The second heavy-hole miniband of a Ge/SiGe superlattice with five layers in 16 nm

At zero in-plane momentum, a heavy hole's envelope u(z) has H = −(d/dz) p (d/dz) + V, with p = (38.1/m) meV nm² for a relative mass m. These model layers repeat without end:

layer | material | d (nm) | V (meV) | m
1 | Si0.3Ge0.7 | 2 | 210 | 0.22
2 | Ge | 6 | 0 | 0.2
3 | Si0.3Ge0.7 | 1.5 | 210 | 0.22
4 | Ge | 5 | 0 | 0.2
5 | Si0.15Ge0.85 | 1.5 | 100 | 0.21

Enclose miniband 2 for all Bloch vectors, in meV.

All bounds are rounded outwards (lower ones down, upper ones up). Widths, gaps and percentages come from the printed bounds.

A free (Neumann) cut lets u jump, so it can only lower the levels. A hard (Dirichlet) one forces u = 0, and can only raise them. Neither leaves any dependence on the Bloch vector. Cutting all five interfaces leaves boxes with levels V + p(jπ/d)², from j = 0 if free and j = 1 if hard. Here p ≈ 173.2, 190.5, 173.2, 190.5, 181.4 and pπ²/d² ≈ 427, 52.2, 760, 75.2, 796. Rounded outwards, the free levels start 0, 0, 52 and the hard ones 53, 76, 209.

Cutting through the middles of layers 1 and 3 leaves two wells.

between layers | lowest free levels ≥ | lowest hard levels ≤
1 and 3 | 24.5, 96.1 | 33.7, 134.1
3 and 1 | 29.8, 111.5 | 37.8, 144.1

Sorted, these put miniband 2 in [29.8, 37.8] and miniband 3 above 96.1, which proves a gap between them.

Each level is certified by a count. A layer's solution with end values u and w gives ⟨H − E⟩ = a(u² + w²) − 2buw, where q = √(|E − V|/p), a = pq cot qd and b = pq/sin qd (hyperbolic if E < V). Adding these forms gives an exact Schur complement, a cyclic matrix in which neighbouring interfaces couple by −b (the last by +b if u is antiperiodic). So the levels below E number Σ ⌊qd/π⌋, over layers with E > V, plus that matrix's negative pivots (Wittrick–Williams).

By Floquet theory the bottom of miniband 2 is the second antiperiodic level. At E = 34.4, with p and q unrounded in the later columns:

layer | E − V | q | qd | a | b
1 | −175.6 | 1.0070 | 2.014 | 180.71 | 47.39
2 | 34.4 | 0.4249 | 2.550 | −120.40 | 145.08
3 | −175.6 | 1.0070 | 1.510 | 192.26 | 80.96
4 | 34.4 | 0.4249 | 2.125 | −50.07 | 95.19
5 | −65.6 | 0.6013 | 0.902 | 152.10 | 105.99

From the interface before layer 1, the diagonal is 332.81, 60.31, 71.86, 142.19, 102.03 and the corner entry 105.99. These rounded entries have pivots 333, 53.6, −321, 163, 0.78, of the same signs as the exact ones, so the count is 0 + 1 = 1 and the bottom is above 34.4.

The top of miniband 2 is the second periodic level. At E = 36.1:

layer | E − V | q | qd | a | b
1 | −173.9 | 1.0021 | 2.004 | 179.96 | 47.64
2 | 36.1 | 0.4353 | 2.612 | −141.64 | 164.13
3 | −173.9 | 1.0021 | 1.503 | 191.61 | 81.22
4 | 36.1 | 0.4353 | 2.177 | −57.44 | 100.88
5 | −63.9 | 0.5935 | 0.890 | 151.33 | 106.34

From the interface before layer 1, the diagonal is 331.29, 38.32, 49.97, 134.17, 93.89 and the corner entry −106.34. These rounded entries have pivots 331, 31.5, −806, 142, −0.34, of the same signs as the exact ones, so the count is 0 + 2 = 2 and the top is below 36.1.

Bisecting on the same count gives the levels for each choice of cut:

cut at | bottom ≥ | top ≤ | excess over the last row's width | time
every interface | 0 | 76 | 4591% | –
every barrier | 29.8 | 37.8 | 394% | 0.2 s
middle of layer 1 only | 34.46 | 36.11 | 1.9% | 71 ms on average
middle of layer 2 only | 28.9 | 102.4 | 4437% | –
middle of layer 3 only | 30.29 | 37.44 | 341% | –
middle of layer 4 only | 30.8 | 102.8 | 4344% | –
middle of layer 5 only | 30.2 | 42.0 | 628% | –
no cut | 34.46 | 36.08 | – | 61 ms

The free cut in layer 3 loses about 4.2 at the bottom. Adding γu² just after it and subtracting γu² just before it changes nothing in the uncut crystal, but makes the bound 33.63 at γ = 150, 34.46 at γ = 300 and 33.14 at γ = 610 meV nm. These γ are chosen from the uncut crystal's edge state, as about half, once and twice its p(du/dz)/u ≈ 303 there.

With no cut, the bottom is also at most 34.47 and the top at least 36.07, so the width lies in [1.60, 1.62]. Miniband 1 ends in [27.81, 27.82], so the gap below lies in [6.64, 6.66]. Miniband 3 starts in [102.89, 102.90], so the gap above lies in [66.81, 66.83].